A renormalized lower bound for the spin-1 XXZ chain with rhombic anisotropy

Each site n ∈ ℤ has a spin Sₙ of length 1 (ħ = 1), and

H = Σₙ [SˣₙSˣₙ₊₁ + SʸₙSʸₙ₊₁ + 1.5 SᶻₙSᶻₙ₊₁ − 0.25 [(Sˣₙ)² − (Sʸₙ)²]].

Bound the ground-state energy per site, e, by consistent marginals that a matrix-product tensor compresses.

Bounds are rounded outwards (lower ones down, upper ones up). Gaps come from the printed numbers.

Turning every second spin by π about y makes the summand −SˣₙSˣₙ₊₁ + SʸₙSʸₙ₊₁ − 1.5 SᶻₙSᶻₙ₊₁ − 0.25 (Sˣₙ)² + 0.25 (Sʸₙ)², and all below is in that frame. Take the matrix-product state with A(+) = [[15, 0], [0, 0]], A(0) = [[0, 7], [7, 0]] and A(−) = [[1, 0], [0, 5]]. On the entries 11, 12, 22 of a symmetric M, its transfer map M → ΣAMAᵀ is [[226, 0, 49], [0, 54, 0], [49, 0, 25]], with leading eigenvalue (251 + √50005)/2 ≈ 237.31. Contracting with the fixed point [[0.812, 0], [0, 0.188]] (shown rounded) on both sides gives ⟨SˣₙSˣₙ₊₁⟩ = 0.2431, ⟨SʸₙSʸₙ₊₁⟩ = −0.1897, ⟨SᶻₙSᶻₙ₊₁⟩ = 0.8465, ⟨(Sˣₙ)²⟩ = 0.6053 and ⟨(Sʸₙ)²⟩ = 0.4852, so e ≤ −1.7325. Bond dimension χ = 48 gives e ≤ −1.7478. The best product state found has −1.5104, which puts the correlation energy at about 0.2374. Gaps to −1.7478, in brackets below, are fractions of that.

Minimizing the energy over density matrices of a window whose left and right marginals agree gives e ≥ −2.363 on 2 sites (259%), −1.852 on 3 (44%), −1.823 on 4 (32%) and −1.777 on 5 (12%), the last in 1 s.

Beyond four sites, keep only ω = (1⊗W⊗1)ρ(1⊗W⊗1)ᵀ, of side 9χ², where W sends the inner spins to the product of their matrices: ++ → [[225, 0], [0, 0]], +0 → [[0, 105], [0, 0]], +− → [[15, 0], [0, 0]], 0+ → [[0, 0], [105, 0]], 00 → [[49, 0], [0, 49]], 0− → [[0, 35], [7, 0]], −+ → [[15, 0], [0, 0]], −0 → [[0, 7], [35, 0]], −− → [[1, 0], [0, 25]], and so on. If R and L multiply in one more spin's matrix on the right and on the left, the next length's ω′ ⪰ 0 has tr_right ω′ = (1⊗R)ω(1⊗R)ᵀ and tr_left ω′ = (L⊗1)ω(L⊗1)ᵀ. The state is also averaged over the rotation by π about z and the rotation by π about x, which the four-site ρ must respect. The true state meets all these conditions whatever the tensor, so each entry below is a lower bound on e. A column ends when it stalls, closes the gap or grows costly.

sites | side of ρ | the tensor above | a χ = 3 tensor with energy −1.7448
6 | 729 | −1.769 (8.9%), 0.1 s | −1.768 (8.5%), 1 s
8 | 6561 | −1.762 (6.0%), 0.2 s | −1.7564 (3.6%), 2 s
12 | 3¹² | −1.761 (5.6%), 0.4 s | −1.7535 (2.4%), 5 s
16 | 3¹⁶ | −1.761 (5.6%), 0.6 s | −1.7534 (2.4%), 9 s
24 | 3²⁴ | not run | −1.7534 (2.4%), 16 s

Compression leaves a gap of 0.0056 at best in this table, 5.2 times smaller than the 0.0292 of five full sites. A random χ = 2 tensor gives −1.776 (12%) on 12 sites. Altogether −1.7534 ≤ e ≤ −1.7478. The lower bound comes from the table's entry for 24 sites and χ = 3, and the upper from the state with χ = 48, by separate certificates that are not printed.

uncertified mean, in the turned frame | optimum on 24 sites, χ = 3 | a trial state of large χ
SˣₙSˣₙ₊₁ | 0.3037 | 0.2831
SʸₙSʸₙ₊₁ | −0.2446 | −0.2271
SᶻₙSᶻₙ₊₁ | 0.7885 | 0.8100
(Sˣₙ)² | 0.6097 | 0.6036
(Sʸₙ)² | 0.5205 | 0.5129